Anharmonic zero-point energy of FMgBr

In dimensionless normal coordinates q ∈ ℝ⁴, without rotational and Coriolis terms, model FMgBr by H = Σωᵢ(pᵢ² + qᵢ²)/2 + V₃ + V₄ + 0.4Σqᵢ⁶, with pᵢ = −i∂ᵢ. In cm⁻¹, ω₁ = 774 (Mg–F stretch), ω₂ = 310 (Mg–Br stretch), ω₃ = 129 (bend) and ω₄ = 129 (bend), and

V₃ = −35(q₁³ + q₁²q₂) + 11q₁q₂² + 59(q₁q₃² + q₁q₄²) − 9.8q₂³ + 23(q₂q₃² + q₂q₄²),
V₄ = 2.8q₁⁴ + 1.8q₁²q₂² − 14(q₁²q₃² + q₁²q₄²) − 4.4(q₁q₂q₃² + q₁q₂q₄²) + 0.37q₂⁴ − 1.9(q₂²q₃² + q₂²q₄²) + 3.2(q₃⁴ + q₄⁴) + 6.4q₃²q₄².

These are the leading terms, rounded, of a fit to B3LYP/def2-TZVPP gradients, and the sextic wall is added by hand. Bound the lowest eigenvalue E. All claims are about this model, not about experiment.

Bounds, including any figure marked "at least", are rounded outwards (lower ones down, upper ones up), and the threshold for t is rounded up. Widths and percentages come from the printed numbers.

The wall is needed. Without it, the potential along q = t(−1, 0, 1, 0) is 451.5t² − 24t³ − 8t⁴, negative beyond t = 6.17, so a wave packet moved out there has arbitrarily low energy.

The harmonic ground state has energy 671, plus ¾(2.8 + 0.37 + 6.4) + ¼(1.8 − 28 − 3.8 + 6.4) = 1.2775 from V₄ and 3 from the wall. So E ≤ 675.2775. At second order, V₃'s mean slopes lower this by 12²/1548 + 9.2²/620 = 0.230, and its three-quantum states by 2.812 (0.843 from q₁q₃²). The result, 672.236, is no bound.

For polynomials Wᵢ(q), ‖(∂ᵢ + Wᵢ)ψ‖² ≥ 0 says that pᵢ² ≥ ∂ᵢWᵢ − Wᵢ². So E ≥ L if the potential plus Σωᵢ(∂ᵢWᵢ − Wᵢ²)/2 − L is a sum of squares. A semidefinite program finds W and Gram matrices of sizes 16, 8, 8 and 3, which are then made exact and checked. The slack is the distance from L to the best upper bound, 672.01, relative to the 3.27 by which the harmonic state lies above that.

terms in Wᵢ | coefficients | L | slack | time
linear | 8 | 465.9 | 6300% | 100 ms
linear, and qᵢ², qᵢ³ | 14 | 564.9 | 3280% | 100 ms
any quadratic (without qᵢ³) | 22 | 629.4 | 1300% | 100 ms
cubic in qᵢ and one other mode | 42 | 669.5 | 77% | 200 ms
any cubic | 48 | 670.6 | 43% | 200 ms

Ritz's method gives E ≤ 674.75 with up to 2 quanta (15 states), 672.06 with up to 4 quanta (70 states), 672.02 with up to 6 quanta (210 states) and 672.01 with up to 14 quanta (3060 states).

The last certificate's largest terms are

W₁ ≈ 0.998q₁ + 0.054q₃² + 0.054q₄² − 0.045q₁² − 0.038q₁q₂
W₂ ≈ 1.005q₂ − 0.042 + 0.038q₃² + 0.038q₄² − 0.031q₂²
W₃ ≈ q₃ + 0.136q₁q₃ + 0.087q₂q₃ − 0.031q₁²q₃ + 0.022q₃³
W₄ ≈ q₄ + 0.136q₁q₄ + 0.087q₂q₄ − 0.031q₁²q₄ + 0.022q₄³

To first order, 59q₁q₃² calls for 2·59/1032 = 0.11 as the coefficient of q₁q₃ in W₃; the optimum has 0.14. The dual program is a relaxation: it minimizes the energy over moments of q that obey just these inequalities. The next table gives the fall in L when one Wᵢ alone is kept linear, and uncertified moments for linear W / cubic W / the best Ritz state.

mode | loss | ⟨q⟩ | ⟨q²⟩ | ⟨q⁴⟩
1 (774) | 75 | −0.137 / −0.016 / −0.015 | 0.763 / 0.509 / 0.506 | 6.67 / 0.78 / 0.77
2 (310) | 5.9 | −0.105 / 0.029 / 0.029 | 0.649 / 0.502 / 0.499 | 3.54 / 0.76 / 0.74
3 (129) | 0.94 | 0 | 0.889 / 0.495 / 0.489 | 10.67 / 0.75 / 0.70
4 (129) | 0.94 | 0 | 0.889 / 0.495 / 0.489 | 10.67 / 0.75 / 0.70

Of the first row's slack, the second row (one-mode terms) removes 48%, and the fourth (those and pairs of modes) 98.8%. For this model of FMgBr, 670.6 ≤ E ≤ 672.01, a width of 0.21% of E. The harmonic value 671 is not excluded, and the second-order one is too high by at least 0.22. With the wall raised from 0.4, the same methods give [674.2, 677.3] (width 3.1) at 1.2 and [684.8, 692.2] (width 7.4) at 4.

Gaps and ratios use the printed bounds unless stated. Intermediate decimals and uncertified values are each rounded from full precision. The final lower bound is the row 'any cubic', and needs its whole certificate, not just the terms printed.